Exactly solvable pieces for the SU(3) Heisenberg model on a bond-depleted checkerboard lattice, J = (2/3, 1, 1/4, 1/2)

SU(3) spins, each with three colours, sit on an infinite checkerboard lattice with 1/3 of its bonds removed. Its 2D cell has eight sites (A1 to A4, B1 to B4), and B4(−1,0) is B4 shifted by (−1,0) cells. Each cell's 16 bonds form four symmetry classes:
class 1, J₁ = 2/3: A1–B4(−1,0), A2–B2(0,1), A3–B3(1,0), A4–B1(0,−1) (making dimers)
class 2, J₂ = 1: A1–A2, A1–A4, A2–A3, A3–A4 (making squares)
class 3, J₃ = 1/4: A1–B3, A2–B1, A3–B4, A4–B2 (making dimers)
class 4, J₄ = 1/2: A1–B1, A2–B4, A3–B2, A4–B3 (making dimers)
H = Σ J Pᵢⱼ counts each bond once, and Pᵢⱼ swaps two sites' colours. Bound the ground-state energy per site, e.

Decimal bounds are rounded outwards (lower ones down, upper ones up). Gaps and percentages come from the printed numbers.

Let pₖ be the mean of ⟨P⟩ over class k. The classes have 1/2, 1/2, 1/2 and 1/2 bonds per site, so e = (1/3)p₁ + (1/2)p₂ + (1/8)p₃ + (1/4)p₄. An operator inequality on a small piece, averaged over its symmetry copies, constrains p₁, p₂, p₃ and p₄ in any state. Minimizing e under such constraints gives a lower bound. A piece's sites are numbered as listed. The sum C of all swaps within a set equals Σ (column − row) over the boxes of its Young diagram, which has at most three rows, and subsets' diagrams combine by the Littlewood–Richardson rule. Diagrams are given by row lengths, in the order of the C terms.

Single bonds allow −1 ≤ p₁, p₂, p₃, p₄ ≤ 1, so e ≥ −29/24, with the optimum p = (−1, −1, −1, −1).

Stars.
(a) On the four-arm star {A1, A2, A4, B1, B4(−1,0)}, P₁₂+P₁₃+P₁₄+P₁₅ = C(1…5) − C(2…5) has minimum −2, at [2,2,1] [2,2] (C = −2, 0) and [3,1,1] [3,1] (C = 0, 2), and next −1, at [4,1] [4] (C = 5, 6). Its bonds 1–5 (class 1), 1–2, 1–3 (class 2) and 1–4 (class 4) give p₁ + 2p₂ + p₄ ≥ −2, which the last optimum's −4 violates.
(b) On the five-arm star {A1, A2, A4, B1, B3, B4(−1,0)}, P₁₂+P₁₃+P₁₄+P₁₅+P₁₆ = C(1…6) − C(2…6) has minimum −2, at [3,2,1] [3,2] (C = 0, 2) and [4,1,1] [4,1] (C = 3, 5), and next −1, for example at [2³] [2,2,1] (C = −3, −2). Its bonds 1–6 (class 1), 1–2, 1–3 (class 2), 1–5 (class 3) and 1–4 (class 4) give p₁ + 2p₂ + p₃ + p₄ ≥ −2, which the last optimum's −5 violates.
By p₁ ≥ −1, (a) and (b), e = (1/12)p₁ + (1/8)(p₁ + 2p₂ + p₄) + (1/8)(p₁ + 2p₂ + p₃ + p₄) ≥ −1/12 − 1/4 − 1/4 = −7/12, now at p = (−1, 0, 0, −1).

Simplices gain nothing, as p = (−1, 0, 0, −1) still satisfies the one inequality kept for these pieces: p₂ + p₃ + p₄ ≥ −3, from equal weights on the triangle {A1, A2, B1}.

Complete multipartite pieces.
(c) On the square {A1, A3, A2, A4} (opposite corners first), P₁₃+P₁₄+P₂₃+P₂₄ = C(1…4) − C(3,4) − C(1,2) has minimum −2, at [2,1,1] [2] [1,1] (C = −2, 1, −1) and [2,2] [2] [2] (C = 0, 1, 1), up to swapping like groups of sites, and next 0, for example at [2,1,1] [1,1] [1,1] (C = −2, −1, −1). Its four bonds of class 2 give 4p₂ ≥ −2, which the last optimum's 0 satisfies.
They gain nothing, as p = (−1, 0, 0, −1) still satisfies both inequalities kept for these pieces. The other is 2p₁ + 2p₃ ≥ −2, from equal weights on the square {A1, A3(−1,0), B3, B4(−1,0)} (opposite corners first).

Pieces with weighted inner bonds gain nothing, as p = (−1, 0, 0, −1) still satisfies all 23 inequalities kept for these pieces, which aren't listed here.

Trial states give upper bounds.
A group of n sites, antisymmetrized in n colours, has P = −1 inside. Between groups of n and m sites with s colours in common, ⟨P⟩ = s/(nm).
Colour {A1, A4, B3} with 1,2,3, {A2, A3, B2(0,1)} with 1,2,3, {B1} with 1 and {B4} with 1, and repeat in every cell. Then p₁ = (−1 + 3 × 1/3)/4 = 0, p₂ = (2 × (−1) + 2 × 1/3)/4 = −1/3, p₃ = (−1 + 3 × 1/3)/4 = 0 and p₄ = (−1 + 3 × 1/3)/4 = 0, so e ≤ −1/6 < −0.1666.
Random colours have e = 29/72, and the trial state gains 41/72 on that.

Each row keeps the pieces above it, except in the last column. Gaps run from the exact fractions above to the −1/6 of the trial state, relative to that gain.
pieces added | inequalities kept for these pieces (the strongest for each left side) | e ≥ | gap | e ≥ from these and single bonds
single bonds | 8 | −1.2084 | 183% | −1.2084
stars | 19 | −0.5834 | 73% | −0.5834
simplices | 1 | −0.5834 | 73% | −1.2084
complete multipartite pieces | 2 | −0.5834 | 73% | −0.8334
pieces with weighted inner bonds | 23 | −0.5834 | 73% | −1.2084
The last column also rests on:
  for complete multipartite pieces, e = (5/24)p₁ + (1/4)p₄ + (1/8)(4p₂) + (1/16)(2p₁ + 2p₃) ≥ −5/24 − 1/4 − 1/4 − 1/8 = −5/6
Of the inequalities kept in all rows together, 40 aren't printed above, as no bound in the table needs them.

So −0.5834 ≤ e ≤ −0.1666. The trial state leaves slack 1 in p₁ ≥ −1, 4/3 in (a) and 4/3 in (b). Multiplied by 1/12, 1/8 and 1/8, that is 20%, 40% and 40% of the gap of 5/12. With e ≤ −1/6, single bonds and the lettered inequalities force p₂ ≥ −0.500.

With unweighted pieces alone, the bound depends on the number of colours as follows:
colours | inequalities that decide | e ≥
2 | p₁ + p₃ + p₄ ≥ −1 (three-arm star); p₁ + p₂ + p₃ ≥ −1 (three-arm star); p₁ + 2p₂ + p₄ ≥ −1 (four-arm star) | −1/3
3 | p₁ ≥ −1 (bond); p₁ + 2p₂ + p₄ ≥ −2 (four-arm star); p₁ + 2p₂ + p₃ + p₄ ≥ −2 (five-arm star) | −7/12
4 | p₁ ≥ −1 (bond); p₁ + 2p₂ + p₄ ≥ −3 (four-arm star); p₁ + 2p₂ + p₃ + p₄ ≥ −3 (five-arm star) | −5/6
5 | p₁ ≥ −1 (bond); p₂ ≥ −1 (bond); p₄ ≥ −1 (bond); p₁ + 2p₂ + p₃ + p₄ ≥ −4 (five-arm star) | −13/12
6 or 8 | p₁ ≥ −1 (bond); p₂ ≥ −1 (bond); p₃ ≥ −1 (bond); p₄ ≥ −1 (bond) | −29/24